BeHe₃⁹⁺ as an even chain: a two-sided bound from Temple's inequality, with the next level bounded by Sturmians

An electron moves around these fixed nuclei, with positions (x, y, z) in bohr:
  1: charge 4 at (0, 0, −0.218)
  2: charge 2 at (0, 0, 0.182)
  3: charge 2 at (0, 0, 0.582)
  4: charge 2 at (0, 0, 0.982)
E is the ground-state energy. In atomic units, without the constant repulsion between the nuclei, H = −∇²/2 + V, where V is the sum over the nuclei of −(charge)/(distance from the nucleus). Write Δ for ∇².
A variational calculation with many Gaussians gives E ≈ −18.081 (computed). It guides the search, but the proof does not rely on it. The task is to bound E from both sides, without a basis set. Proved bounds are rounded outwards at each step, and the window comes from the printed bounds.

Let E₁ be the next level among states that are even in x and y, as the lowest one is. On these states (H − E)(H − E₁) ≥ 0, as no level lies between. For a trial state with mean ⟨H⟩ < E₁ and variance σ² = ⟨H²⟩ − ⟨H⟩², that gives
  ⟨H⟩ − σ²/(E₁ − ⟨H⟩) ≤ E ≤ ⟨H⟩ (Temple's inequality).
E₁ may be replaced by a proved lower bound that is still above ⟨H⟩, but not by a variational estimate, which is too high. So first bound E₁ from below.

Let T = (k² − ∇²)/2. By the Birman–Schwinger principle, H has as many levels below −k²/2 as −kT⁻¹V has eigenvalues above k. For one nucleus of charge Z, that operator's eigenvalues are Z/n, and its eigenfunctions are the Sturmians of shell n, which are hydrogen-like orbitals that all have the exponent k. Keep the shells n ≤ N on each nucleus, and raise its other eigenvalues to Z/(N + 1). In the inner product ⟨f|T|g⟩, that gives
  −kT⁻¹V ≤ C + F,
where the number C is the sum of Z/(N + 1) over the nuclei, and F is the sum of Z(1/n − 1/(N + 1)) times the projection on each shell that is kept. F has finite rank, so its eigenvalues are those of a small matrix of the Sturmians' overlaps. These are polynomials times exponentials, such as (1 + kR) exp(−kR) for two 1s Sturmians a distance R apart. If C plus F's second largest eigenvalue on these states is at most k, then E₁ ≥ −k²/2. Here are the smallest such k, rounded up, as shells are added:
  N | size of the matrix | C | k | F's two largest eigenvalues | −k²/2, rounded down
  1 | 4 | 5.000 | 6.35 | 2.158, 1.348 | −20.2
  2 | 12 | 3.333 | 5.54 | 3.213, 2.205 | −15.4
  3 | 28 | 2.500 | 5.3 | 3.919, 2.797 | −14.1
At k = 5.3, the condition was verified in interval arithmetic, which proves E₁ ≥ −14.1.

Terms that are alike share a coefficient, and are written as sums:
  Σ is over all the nuclei
  Σ_A is over nucleus 1
  Σ_B is over nucleus 2
  Σ_D is over nucleus 4
  Σ_K is over the pair (1, 2), 0.40 apart
  Σ_L is over the pair (2, 3), 0.40 apart
  Σ_M is over the pair (3, 4), 0.40 apart
Inside a sum, a is the electron's distance from the first nucleus and b from the second. So |∇a| = 1 and Δa = 2/a, and c = ∇a·∇b is the cosine of the angle between the directions to the two nuclei. Also r² = x² + y² + z².

Now take ψ = P, with P a combination of Slater-like functions, so that Hψ = VP − ΔP/2. The variance is the mean square of Hψ/ψ − ⟨H⟩, the deviation of the local energy. The tables of regions show where that is large, but do not steer the search. Each round scans a fixed list of functions, with exponents and constants sized from the variational calculation, skipping any that are nearly combinations of those in use. Of the candidates that do not raise ⟨H⟩ too far, it keeps the one that gives the least σ². The others shown are sampled afterwards, favouring a low σ² or ⟨H⟩ but leaving out near-ties with the one kept. These rounds are only computed, and the last state is then treated rigorously.

Using the computed E, draw an exponent at random near 0.9√(−2E), and round it. Start with equal orbitals on all the nuclei, P = Σ(exp(−5.4a)).
Then ⟨H⟩ ≈ −15.98 and σ² ≈ 100. Temple's correction is about 100/1.9 ≈ 53.

Round 1. The variance comes from these regions:
  region | probability | share of σ² | mean deviation there
  within 0.1 of nucleus 1 | 2% | 2% | 3
  within 0.1 of nucleus 2 | 2% | 22% | 20
  within 0.1 of nucleus 3 | 2% | 24% | 23
  within 0.1 of nucleus 4 | 2% | 35% | 34
  in between | 84% | 16% | −1.6
  over 0.5 from every nucleus | 8% | 1% | −2.9
Some of the candidates have these Laplacians:
  f = Σ_A(a² exp(−10a)), Δf = Σ_A((6 − 60a + 100a²) exp(−10a)).
  f = Σ_M((a² − b²) exp(−15a)), Δf = Σ_M((−90a + 30b²/a + 225a² − 225b² + 60bc) exp(−15a)).
  f = exp(−5.4√(0.1 + r²)), Δf = (29.16r²/(0.1 + r²) + 5.4r²/((0.1 + r²)√(0.1 + r²)) − 16.2/√(0.1 + r²)) exp(−5.4√(0.1 + r²)).
  f = Σ_K(exp(−4.32a − 1.08b)), Δf = Σ_K((−8.64/a − 2.16/b + 1.1664(17 + 8c)) exp(−4.32a − 1.08b)).
  f = Σ_K(exp(−2.7a − 2.7b)), Δf = Σ_K((−5.4/a − 5.4/b + 14.58(1 + c)) exp(−2.7a − 2.7b)).
With the coefficients that minimize σ² for each of the 90 candidates, the results include:
  function | its coefficient | ⟨H⟩ | σ²
  Σ_A(a² exp(−10a)) | 33 | −16.52 | 84.4
  Σ_M((a² − b²) exp(−15a)) | 1.7 | −16.07 | 82.2
  exp(−5.4√(0.1 + r²)) | 8.4 | −17.58 | 28.2
  Σ_K(exp(−4.32a − 1.08b)) | 23 | −17.48 | 9.61
  Σ_K(exp(−2.7a − 2.7b)) | 15 | −17.62 | 24.9
Keep Σ_K(exp(−4.32a − 1.08b)). Rounded, P = Σ(exp(−5.4a)) + 20 Σ_K(exp(−4.32a − 1.08b)).
Then ⟨H⟩ ≈ −17.5 and σ² ≈ 9.6. Temple's correction is about 9.6/3.4 ≈ 2.8.

Round 2. The variance comes from these regions:
  region | probability | share of σ² | mean deviation there
  within 0.1 of nucleus 1 | 7% | 35% | 6
  within 0.1 of nucleus 2 | 1% | 4% | −5
  within 0.1 of nucleus 3 | under 0.5% | 2% | 5
  within 0.1 of nucleus 4 | under 0.5% | 8% | 32
  in between | 84% | 49% | −0.3
  over 0.5 from every nucleus | 8% | 2% | −0.9
Some of the candidates have these Laplacians:
  f = Σ_K(exp(−2.7a − 2.7b)/(a + b)), Δf = Σ_K((−5.4/(a(a + b)) − 5.4/(b(a + b)) + 14.58(1 + c)/(a + b) − 2/(a(a + b)²) − 2/(b(a + b)²) + 10.8(1 + c)/(a + b)² + 4(1 + c)/(a + b)³) exp(−2.7a − 2.7b)).
  f = Σ_L(exp(−7.5a − 7.5b)), Δf = Σ_L((−15/a − 15/b + 112.5(1 + c)) exp(−7.5a − 7.5b)).
  f = exp(−5.4√(0.3 + r²)), Δf = (29.16r²/(0.3 + r²) + 5.4r²/((0.3 + r²)√(0.3 + r²)) − 16.2/√(0.3 + r²)) exp(−5.4√(0.3 + r²)).
With the coefficients that minimize σ² for each of the 89 candidates, the results include:
  function | its coefficient | ⟨H⟩ | σ²
  Σ_K(exp(−2.7a − 2.7b)/(a + b)) | −0.34 | −17.49 | 9.49
  Σ_L(exp(−7.5a − 7.5b)) | 4.0 | −17.47 | 9.50
  exp(−5.4√(0.1 + r²)) | 8.5 | −17.79 | 5.10
  exp(−5.4√(0.3 + r²)) | 26 | −17.83 | 4.12
Keep exp(−5.4√(0.3 + r²)). Rounded, P = Σ(exp(−5.4a)) + 14 Σ_K(exp(−4.32a − 1.08b)) + 30 exp(−5.4√(0.3 + r²)).
Then ⟨H⟩ ≈ −17.8 and σ² ≈ 4.2. Temple's correction is about 4.2/3.7 ≈ 1.1.

Round 3. The variance comes from these regions:
  region | probability | share of σ² | mean deviation there
  within 0.1 of nucleus 1 | 5% | 4% | −0.7
  within 0.1 of nucleus 2 | 1% | 21% | −7
  within 0.1 of nucleus 3 | under 0.5% | 2% | 1
  within 0.1 of nucleus 4 | under 0.5% | 17% | 28
  in between | 83% | 52% | within ±0.05
  over 0.5 from every nucleus | 11% | 4% | 1.0
Some of the candidates have these Laplacians:
  f = Σ_M(ab exp(−5a − 5b)), Δf = Σ_M((2a/b + 2b/a − 10a(2 + c) − 10b(2 + c) + 2c + 50ab(1 + c)) exp(−5a − 5b)).
  f = Σ_K(exp(−1.08a − 4.32b)), Δf = Σ_K((−2.16/a − 8.64/b + 1.1664(17 + 8c)) exp(−1.08a − 4.32b)).
  f = Σ_K(a² exp(−5.4b)), Δf = Σ_K((6 − 10.8a²/b + 29.16a² − 21.6ac) exp(−5.4b)).
  f = Σ_L(exp(−4.32a − 1.08b)), Δf = Σ_L((−8.64/a − 2.16/b + 1.1664(17 + 8c)) exp(−4.32a − 1.08b)).
With the coefficients that minimize σ² for each of the 88 candidates, the results include:
  function | its coefficient | ⟨H⟩ | σ²
  Σ_M(ab exp(−5a − 5b)) | 43 | −17.887 | 3.04
  Σ_K(exp(−1.08a − 4.32b)) | 3.7 | −17.854 | 2.66
  Σ_K(a² exp(−5.4b)) | 8.2 | −17.947 | 2.35
  Σ_L(exp(−4.32a − 1.08b)) | 6.5 | −17.938 | 1.58
Keep Σ_L(exp(−4.32a − 1.08b)). Rounded, P = Σ(exp(−5.4a)) + 30 Σ_K(exp(−4.32a − 1.08b)) + 40 exp(−5.4√(0.3 + r²)) + 6 Σ_L(exp(−4.32a − 1.08b)).
Then ⟨H⟩ ≈ −17.94 and σ² ≈ 1.6. Temple's correction is about 1.6/3.8 ≈ 0.42.

Round 4. The variance comes from these regions:
  region | probability | share of σ² | mean deviation there
  within 0.1 of nucleus 1 | 4% | 7% | within ±0.05
  within 0.1 of nucleus 2 | 2% | 8% | 0.8
  within 0.1 of nucleus 3 | under 0.5% | 6% | −8
  within 0.1 of nucleus 4 | under 0.5% | 8% | 18
  in between | 84% | 67% | −0.1
  over 0.5 from every nucleus | 10% | 4% | 0.5
Some of the candidates have these Laplacians:
  f = Σ_L(exp(−5.4a)/(1 + b)), Δf = Σ_L((−10.8/(a(1 + b)) + 29.16/(1 + b) − 2/(b(1 + b)²) + 10.8c/(1 + b)² + 2/(1 + b)³) exp(−5.4a)).
  f = Σ_K(exp(−7.5a − 7.5b)), Δf = Σ_K((−15/a − 15/b + 112.5(1 + c)) exp(−7.5a − 7.5b)).
  f = Σ_B(exp(−10a)), Δf = Σ_B((100 − 20/a) exp(−10a)).
  f = Σ_K(b exp(−5.4a)), Δf = Σ_K((2/b − 10.8b/a + 29.16b − 10.8c) exp(−5.4a)).
With the coefficients that minimize σ² for each of the 87 candidates, the results include:
  function | its coefficient | ⟨H⟩ | σ²
  Σ_L(exp(−5.4a)/(1 + b)) | −10 | −18.044 | 0.845
  Σ_K(exp(−7.5a − 7.5b)) | −10 | −17.943 | 1.39
  Σ_B(exp(−10a)) | −1.3 | −18.003 | 1.12
  Σ_K(b exp(−5.4a)) | 4.1 | −17.921 | 1.38
Keep Σ_L(exp(−5.4a)/(1 + b)). Rounded, P = Σ(exp(−5.4a)) + 23 Σ_K(exp(−4.32a − 1.08b)) + 22 exp(−5.4√(0.3 + r²)) + 18 Σ_L(exp(−4.32a − 1.08b)) − 10.1 Σ_L(exp(−5.4a)/(1 + b)).
Then ⟨H⟩ ≈ −18.05 and σ² ≈ 0.86. Temple's correction is about 0.86/4.0 ≈ 0.22.

Round 5. The variance comes from these regions:
  region | probability | share of σ² | mean deviation there
  within 0.1 of nucleus 1 | 4% | 8% | −0.1
  within 0.1 of nucleus 2 | 2% | 7% | 0.5
  within 0.1 of nucleus 3 | under 0.5% | 7% | −4.3
  within 0.1 of nucleus 4 | under 0.5% | 17% | 14
  in between | 84% | 57% | −0.1
  over 0.5 from every nucleus | 10% | 4% | 0.4
Some of the candidates have these Laplacians:
  f = Σ_D(exp(−5.4a)/(1 + a)), Δf = Σ_D((−10.8/(a(1 + a)) + 29.16/(1 + a) − 2/(a(1 + a)²) + 10.8/(1 + a)² + 2/(1 + a)³) exp(−5.4a)).
  f = Σ_L(a exp(−5.4b)), Δf = Σ_L((2/a − 10.8a/b + 29.16a − 10.8c) exp(−5.4b)).
  f = r² exp(−5.4√(0.3 + r²)), Δf = (6 + 29.16r⁴/(0.3 + r²) + 5.4r⁴/((0.3 + r²)√(0.3 + r²)) − 37.8r²/√(0.3 + r²)) exp(−5.4√(0.3 + r²)).
  f = Σ_D(exp(−5.4a)/(0.3 + a)), Δf = Σ_D((−10.8/(a(0.3 + a)) + 29.16/(0.3 + a) − 2/(a(0.3 + a)²) + 10.8/(0.3 + a)² + 2/(0.3 + a)³) exp(−5.4a)).
With the coefficients that minimize σ² for each of the 86 candidates, the results include:
  function | its coefficient | ⟨H⟩ | σ²
  Σ_D(exp(−5.4a)/(1 + a)) | −0.62 | −18.058 | 0.504
  Σ_L(a exp(−5.4b)) | 3.9 | −18.066 | 0.538
  r² exp(−5.4√(0.3 + r²)) | no gain (meaning under about 1%)
  Σ_D(exp(−5.4a)/(0.3 + a)) | −0.15 | −18.060 | 0.523
Keep Σ_D(exp(−5.4a)/(1 + a)). Rounded, P = Σ(exp(−5.4a)) + 13 Σ_K(exp(−4.32a − 1.08b)) + 14 exp(−5.4√(0.3 + r²)) + 10.4 Σ_L(exp(−4.32a − 1.08b)) − 6.3 Σ_L(exp(−5.4a)/(1 + b)) − 0.6 Σ_D(exp(−5.4a)/(1 + a)).
Then ⟨H⟩ ≈ −18.06 and σ² ≈ 0.51. Temple's correction is about 0.51/4.0 ≈ 0.13.

Round 6. The variance comes from these regions:
  region | probability | share of σ² | mean deviation there
  within 0.1 of nucleus 1 | 4% | 10% | within ±0.05
  within 0.1 of nucleus 2 | 2% | 8% | 0.3
  within 0.1 of nucleus 3 | under 0.5% | 10% | 0.9
  within 0.1 of nucleus 4 | under 0.5% | 1% | 0.6
  in between | 84% | 63% | −0.1
  over 0.5 from every nucleus | 10% | 8% | 0.5
Some of the candidates have these Laplacians:
  f = Σ_L(ab exp(−5a − 5b)), Δf = Σ_L((2a/b + 2b/a − 10a(2 + c) − 10b(2 + c) + 2c + 50ab(1 + c)) exp(−5a − 5b)).
  f = z exp(−5.4√(0.1 + r²))/(0.1 + r²), Δf = (−27z/((0.1 + r²)√(0.1 + r²)) − 10z/(0.1 + r²)² + 29.16r²z/(0.1 + r²)² + 27r²z/((0.1 + r²)²√(0.1 + r²)) + 8r²z/(0.1 + r²)³) exp(−5.4√(0.1 + r²)).
  f = Σ_L(b² exp(−5.4a)), Δf = Σ_L((6 − 10.8b²/a + 29.16b² − 21.6bc) exp(−5.4a)).
  f = Σ_L(b exp(−5.4a)), Δf = Σ_L((2/b − 10.8b/a + 29.16b − 10.8c) exp(−5.4a)).
With the coefficients that minimize σ² for each of the 85 candidates, the results include:
  function | its coefficient | ⟨H⟩ | σ²
  Σ_L(ab exp(−5a − 5b)) | 40 | −18.073 | 0.229
  Σ_D(exp(−5.4a)/(0.3 + a)) | no gain
  z exp(−5.4√(0.1 + r²))/(0.1 + r²) | 0.60 | −18.055 | 0.451
  Σ_L(b² exp(−5.4a)) | 4.1 | −18.064 | 0.394
  Σ_L(b exp(−5.4a)) | 2.7 | −18.068 | 0.320
Keep Σ_L(ab exp(−5a − 5b)). Rounded, P = Σ(exp(−5.4a)) + 7 Σ_K(exp(−4.32a − 1.08b)) + 10 exp(−5.4√(0.3 + r²)) + 2.8 Σ_L(exp(−4.32a − 1.08b)) − 1.2 Σ_L(exp(−5.4a)/(1 + b)) − 0.7 Σ_D(exp(−5.4a)/(1 + a)) + 40 Σ_L(ab exp(−5a − 5b)).
Then ⟨H⟩ ≈ −18.073 and σ² ≈ 0.23. Temple's correction is about 0.23/4.0 ≈ 0.058.
One more round still finds a gain, but only six rounds were planned, so stop here.

For the last state kept, integration with interval arithmetic on boxes, with separate bounds at the nuclei and far away, gives −18.0755 ≤ ⟨H⟩ ≤ −18.0708 and σ² ≤ 0.233. Temple's correction is at most 0.233/3.97 ≤ 0.0587, which proves −18.1342 ≤ E ≤ −18.0708, a window of 0.063.